The order of the levels of a sum of two powers

In the continuum in three dimensions, H = −∇² + V(r) (ħ = 1, mass ½), with V(r) = r + 0.2√r. A level's label starts with its number of radial nodes plus one. In what order do the lowest levels come, and how short a proof does each step have?

Bounds are rounded outwards (lower ones down, upper ones up), and each staircase's heights away from the curve that it bounds, sometimes with an extra margin. Gaps between levels come from the printed numbers.

At a fixed energy ε, the reduced radial function obeys w″ = Qw, with Q = ℓ(ℓ + 1)/r² + (V − ε). By Sturm's theorem its zeros count the sector's levels below ε, and raising Q can only remove zeros. So a staircase above Q can prove that one level is below ε, and a staircase below Q that the next is above. The table lists consecutive levels from a validated integration, with the running number of states, not counting spin. It then gives the uncertified kinetic energy, the gap to the next level, between the middles of their intervals and relative to the lower one's kinetic energy, a separating ε, and the fewest steps found for the two staircases, with at most 60 each and round radii.

level | E between | states | ⟨T⟩ | gap | ε | steps
1s | 2.5797 and 2.5798 | 1 | 0.820 | 131% | 3.1 | 5 + 2
1p | 3.654 and 3.655 | 4 | 1.17 | 64% | 4 | 9 + 7
2s | 4.405 and 4.406 | 5 | 1.42 | 12% | 4.49 | 33 + 19
1d | 4.579 and 4.580 | 10 | 1.47 | 45% | 4.8 | 12 + 6
2p | 5.234 and 5.235 | 13 | 1.69 | 11% | 5.32 | 49 + 16
1f | 5.413 and 5.414 | 20 | 1.74 | 27% | 5.6 | 13 + 11
3s | 5.888 and 5.889 | 21 | 1.90 | 6.3% | – | none found
2d | 6.007 and 6.008 | 26 | 1.94 | 9.1% | 6.1 | 43 + 17
1g | 6.183 and 6.184 | 35 | 2.00 | – | – | –

Three of these pairs of staircases are written out below. On a step of height ±k², let a be k times its length. Then y = w′/w becomes k(y + k tanh a)/(k + y tanh a) for +k², and k(y − k tan a)/(k + y tan a) for −k². w starts at zero, and the last step adds a zero if it's entered with y < −k. A wall is an infinitely high step, which starts w at zero or ends the count. Each row gives the radius where a step ends, its height (proved in interval arithmetic), a, the new y and the zeros so far. The proof itself uses unrounded a and y.

For 1p < 4, Q = 2/r² − 4 + 0.2√r + r, and a staircase above Q must give at least one zero:
r | height | a | y | zeros
0.42 | wall | – | ∞ | 0
0.78 | 7.89 | 1.011 | 3.666 | 0
1.15 | 0.25 | 0.1850 | 1.605 | 0
2.15 | −1.12 | 1.058 | −0.07470 | 0
2.55 | −0.82 | 0.3622 | −0.4313 | 0
3 | −0.43 | 0.2951 | −0.7882 | 0
3.6 | 0.14 | 0.2245 | −1.319 | 0
4.9 | 1.43 | 1.555 | 25.19 | 1
∞ | wall | – | – | 1

For 2s > 4, Q = −4 + 0.2√r + r, and a staircase below Q must give at most one zero:
r | height | a | y | zeros
0.66 | −4.01 | 1.322 | 0.5095 | 0
2.05 | −3.18 | 2.479 | 2.448 | 1
2.6 | −1.67 | 0.7108 | 0.5076 | 1
3.1 | −1.08 | 0.5196 | −0.06792 | 1
3.7 | −0.55 | 0.4450 | −0.4408 | 1
4.7 | 0.08 | 0.2828 | −0.6360 | 1
∞ | 1.13 | – | k ≈ 1.063 | 1

For 1d < 4.8, Q = 6/r² − 4.8 + 0.2√r + r, and a staircase above Q must give at least one zero:
r | height | a | y | zeros
0.63 | wall | – | ∞ | 0
1 | 11.11 | 1.233 | 3.951 | 0
1.3 | 2.41 | 0.4657 | 2.196 | 0
1.55 | 0.28 | 0.1323 | 1.466 | 0
1.85 | −0.5 | 0.2121 | 0.9080 | 0
2.75 | −0.92 | 0.8632 | −0.1013 | 0
3.1 | −0.72 | 0.2970 | −0.3747 | 0
3.5 | −0.43 | 0.2623 | −0.6505 | 0
4 | −0.02 | 0.07071 | −0.9798 | 0
4.7 | 0.61 | 0.5467 | −1.574 | 0
6.3 | 2.16 | 2.352 | 2.521 | 1
∞ | wall | – | – | 1

For 2p > 4.8, Q = 2/r² − 4.8 + 0.2√r + r, and a staircase below Q must give at most one zero:
r | height | a | y | zeros
0.66 | 0.61 | 0.5155 | 1.647 | 0
2.85 | −2.17 | 3.226 | 1.391 | 1
3.4 | −1.37 | 0.6438 | 0.2708 | 1
4 | −0.86 | 0.5564 | −0.2589 | 1
4.8 | −0.28 | 0.4233 | −0.6380 | 1
∞ | 0.52 | – | k ≈ 0.7211 | 1

For 1f < 5.6, Q = 12/r² − 5.6 + 0.2√r + r, and a staircase above Q must give at least one zero:
r | height | a | y | zeros
0.99 | wall | – | ∞ | 0
1.45 | 7.833 | 1.287 | 3.260 | 0
1.8 | 1.799 | 0.4694 | 1.864 | 0
2.1 | 0.173 | 0.1248 | 1.231 | 0
2.45 | −0.489 | 0.2447 | 0.7337 | 0
3.3 | −0.834 | 0.7763 | −0.09112 | 0
3.6 | −0.694 | 0.2499 | −0.3125 | 0
3.9 | −0.516 | 0.2155 | −0.5192 | 0
4.3 | −0.236 | 0.1943 | −0.7785 | 0
4.7 | 0.077 | 0.1110 | −1.084 | 0
5.3 | 0.588 | 0.4601 | −1.924 | 0
7.1 | 2.271 | 2.713 | 1.620 | 1
∞ | wall | – | – | 1

For 3s > 5.6, Q = −5.6 + 0.2√r + r, and a staircase below Q must give at most two zeros:
r | height | a | y | zeros
0.5 | −5.61 | 1.184 | 0.9640 | 0
1.7 | −4.96 | 2.673 | 2.681 | 1
2.15 | −3.64 | 0.8585 | 0.1793 | 1
3.4 | −3.16 | 2.222 | 2.895 | 2
3.8 | −1.84 | 0.5426 | 0.9082 | 2
4.1 | −1.42 | 0.3575 | 0.3605 | 2
4.5 | −1.1 | 0.4195 | −0.09304 | 2
4.9 | −0.68 | 0.3298 | −0.3904 | 2
5.3 | −0.26 | 0.2040 | −0.5892 | 2
6 | 0.16 | 0.2800 | −0.8028 | 2
∞ | 0.88 | – | k ≈ 0.9381 | 2